The total spin of the ground state of a Heisenberg magnet on a graph of six sites and eleven bonds

Site i has spin sᵢ and spin vector Sᵢ (ħ = 1). How large can the total spin of a ground state be, and how much does a larger spin cost?
  (a) H = 5S₁·S₂ + 4S₂·S₃ + 4S₂·S₄ + 4S₂·S₅ + 4S₂·S₆ + 4S₃·S₄ + 5S₃·S₅ + S₃·S₆ + S₄·S₅ + 5S₄·S₆ + 4S₅·S₆, with all spins 1
  (b) H = S₁·S₂ + 5S₂·S₃ + 5S₂·S₄ + 5S₂·S₅ + 5S₂·S₆ + 5S₃·S₄ + 5S₃·S₅ + 5S₃·S₆ + 5S₄·S₅ + 5S₄·S₆ + 5S₅·S₆, with spin 1/2 on sites 1, 3, 4, 5 and 6; 1 on site 2
  (c) H = S₁·S₂ + 3S₂·S₃ + 3S₂·S₄ + 3S₂·S₅ + 3S₂·S₆ + 3S₃·S₄ + 3S₃·S₅ + 3S₃·S₆ + 3S₄·S₅ + 3S₄·S₆ + 3S₅·S₆, with spin 1/2 on sites 1, 3, 4, 5 and 6; 1 on site 2
  (d) H = 4S₁·S₂ + 4S₂·S₃ + 4S₂·S₄ + 4S₂·S₅ + 4S₂·S₆ + 3S₃·S₄ + 3S₃·S₅ + S₃·S₆ + S₄·S₅ + 3S₄·S₆ + 3S₅·S₆, with spin 1/2 on sites 1 and 2; 3/2 on sites 3, 4, 5 and 6

(a) First take the state with
  S₃ + S₆ (spin 2) and S₄ + S₅ (spin 2) coupled to spin 0, with scalar product −6
  the singlet S₁·S₂ = −2
In a group of sites at its largest spin p, Sᵢ acts as sᵢ/p times the group's spin, and an inner bond gives sᵢsⱼ. A bond between separate factors of the state gives ⟨Sᵢᶻ⟩⟨Sⱼᶻ⟩. This gives ⟨H⟩ = 5·(−2) + 4·(−3/2) + 5·(−3/2) + 1 + 1 + 5·(−3/2) + 4·(−3/2) = −35.

If the spins of two groups of sites add up to p ≥ q, the scalar product of their spin vectors is at least −q(p + 1). Over all pairs of a group with total spin S, Σ Sᵢ·Sⱼ = [S(S+1) − Σ sᵢ(sᵢ+1)]/2. Two groups of sites whose spins add up to p and q have, at total spin S, a scalar product of at least [S(S+1) − p(p+1) − q(q+1)]/2. When a block's field μ equals one of its allowed values of S, S(S+1)/2 − μS is least there. A multiplet of spin 2 or more has a member with Σᵢ Sᵢᶻ ≥ 2. On it, write H as the sum of the left sides in
  3(−S₃·S₆) ≥ −3
  3(−S₄·S₅) ≥ −3
  4(−S₁ᶻ) ≥ −4
  4S₁·S₂ ≥ −4·1·2 = −8
  S₁·S₂ − (S₁ + S₂)ᶻ ≥ (2 − 2·2)/2 − 1 = −2
  S₃·S₅ − (S₃ + S₅)ᶻ ≥ −2
  S₄·S₆ − (S₄ + S₆)ᶻ ≥ −2
  4[S₂·S₃ + S₂·S₄ + S₂·S₅ + S₂·S₆ + S₃·S₄ + S₃·S₅ + S₃·S₆ + S₄·S₅ + S₄·S₆ + S₅·S₆ − (S₂ + S₃ + S₄ + S₅ + S₆)ᶻ] ≥ 4[(2 − 5·2)/2 − 1] = −20
  5Σᵢ Sᵢᶻ ≥ 10
The shared terms add up: −3 + 4 = 1 for S₃·S₆, S₄·S₅; −4 − 1 + 5 = 0 for S₁ᶻ; 4 + 1 = 5 for S₁·S₂; −1 − 4 + 5 = 0 for S₂ᶻ, S₃ᶻ, S₅ᶻ, S₄ᶻ, S₆ᶻ; 1 + 4 = 5 for S₃·S₅, S₄·S₆. So its energy is at least −34.

Every ground state therefore has spin at most 1, and reaching spin 2 costs at least −34 + 35 = 1. Numerically (uncertified) the two energies are −35.120 and −28.923, so that is 16% of the true cost.

(b) First take the state with
  S₂ and S₄ + S₆ (spin 1) coupled to spin 0, with scalar product −2
  the singlet S₃·S₅ = −3/4
  S₁ᶻ = 1/2
This gives ⟨H⟩ = 5·(−1) + 5·(−1) + 5·(−3/4) + 5·(1/4) = −25/2 = −12.5.

A multiplet of spin 3/2 or more has a member with Σᵢ Sᵢᶻ ≥ 3/2. On it, write H as the sum of the left sides in
  5(−S₁ᶻ) ≥ −5/2
  S₁·S₂ ≥ −(1/2)·2 = −1
  5[S₂·S₃ + S₂·S₄ + S₂·S₅ + S₂·S₆ + S₃·S₄ + S₃·S₅ + S₃·S₆ + S₄·S₅ + S₄·S₆ + S₅·S₆ − (S₂ + S₃ + S₄ + S₅ + S₆)ᶻ] ≥ 5[(2 − 2 − 4·(3/4))/2 − 1] = −25/2
  5Σᵢ Sᵢᶻ ≥ 15/2
Here −5 + 5 = 0 for S₁ᶻ, S₂ᶻ, S₃ᶻ, S₄ᶻ, S₅ᶻ, S₆ᶻ. So its energy is at least −17/2 = −8.5.

Every ground state therefore has spin 1/2, and reaching spin 3/2 costs at least −17/2 + 25/2 = 4. Numerically the two energies are −12.608 and −7.806, so that is 83% of the true cost.

(c) First take the state with
  S₃ + S₅ (spin 1) and S₂ coupled to spin 0, with scalar product −2
  the singlet S₄·S₆ = −3/4
  S₁ᶻ = 1/2
This gives ⟨H⟩ = 3·(−1) + 3·(−1) + 3·(1/4) + 3·(−3/4) = −15/2 = −7.5.

A multiplet of spin 3/2 or more has a member with Σᵢ Sᵢᶻ ≥ 3/2. On it, write H as the sum of the left sides in
  3(−S₁ᶻ) ≥ −3/2
  S₁·S₂ ≥ −1
  3[S₂·S₃ + S₂·S₄ + S₂·S₅ + S₂·S₆ + S₃·S₄ + S₃·S₅ + S₃·S₆ + S₄·S₅ + S₄·S₆ + S₅·S₆ − (S₂ + S₃ + S₄ + S₅ + S₆)ᶻ] ≥ 3[(2 − 2 − 4·(3/4))/2 − 1] = −15/2
  3Σᵢ Sᵢᶻ ≥ 9/2
Here −3 + 3 = 0 for S₁ᶻ, S₂ᶻ, S₃ᶻ, S₄ᶻ, S₅ᶻ, S₆ᶻ. So its energy is at least −11/2 = −5.5.

Every ground state therefore has spin 1/2, and reaching spin 3/2 costs at least −11/2 + 15/2 = 2. Numerically the two energies are −7.686 and −4.842, so that is 70% of the true cost.

(d) First take the state with
  S₄ + S₅ (spin 3) and S₃ + S₆ (spin 3) coupled to spin 0, with scalar product −12
  the singlet S₁·S₂ = −3/4
This gives ⟨H⟩ = 4·(−3/4) + 3·(−3) + 3·(−3) + 9/4 + 9/4 + 3·(−3) + 3·(−3) = −69/2 = −34.5.

A multiplet of spin 2 or more has a member with Σᵢ Sᵢᶻ ≥ 2. On it, write H as the sum of the left sides in
  2(−S₃·S₆) ≥ −9/2
  2(−S₄·S₅) ≥ −9/2
  (9/2)(−S₁ᶻ) ≥ −9/4
  3S₁·S₂ ≥ −3·(1/2)·(3/2) = −9/4
  S₂·(S₁ + S₃ + S₄ + S₅ + S₆) ≥ −(1/2)·(15/2) = −15/4
  3[S₂·S₃ + S₂·S₄ + S₂·S₅ + S₂·S₆ + S₃·S₄ + S₃·S₅ + S₃·S₆ + S₄·S₅ + S₄·S₆ + S₅·S₆ − (3/2)(S₂ + S₃ + S₄ + S₅ + S₆)ᶻ] ≥ 3[(15/4 − 3/4 − 4·(15/4))/2 − 9/4] = −99/4
  (9/2)Σᵢ Sᵢᶻ ≥ 9
Here −2 + 3 = 1 for S₃·S₆, S₄·S₅; −9/2 + 9/2 = 0 for S₁ᶻ; 3 + 1 = 4 for S₁·S₂; 1 + 3 = 4 for S₂·S₃, S₂·S₄, S₂·S₅, S₂·S₆; −3·(3/2) + 9/2 = 0 for S₂ᶻ, S₃ᶻ, S₄ᶻ, S₅ᶻ, S₆ᶻ. So its energy is at least −33.

Every ground state therefore has spin at most 1, and reaching spin 2 costs at least −33 + 69/2 = 3/2 = 1.5. Numerically the two energies are −34.500 and −29.500, so that is 30% of the true cost.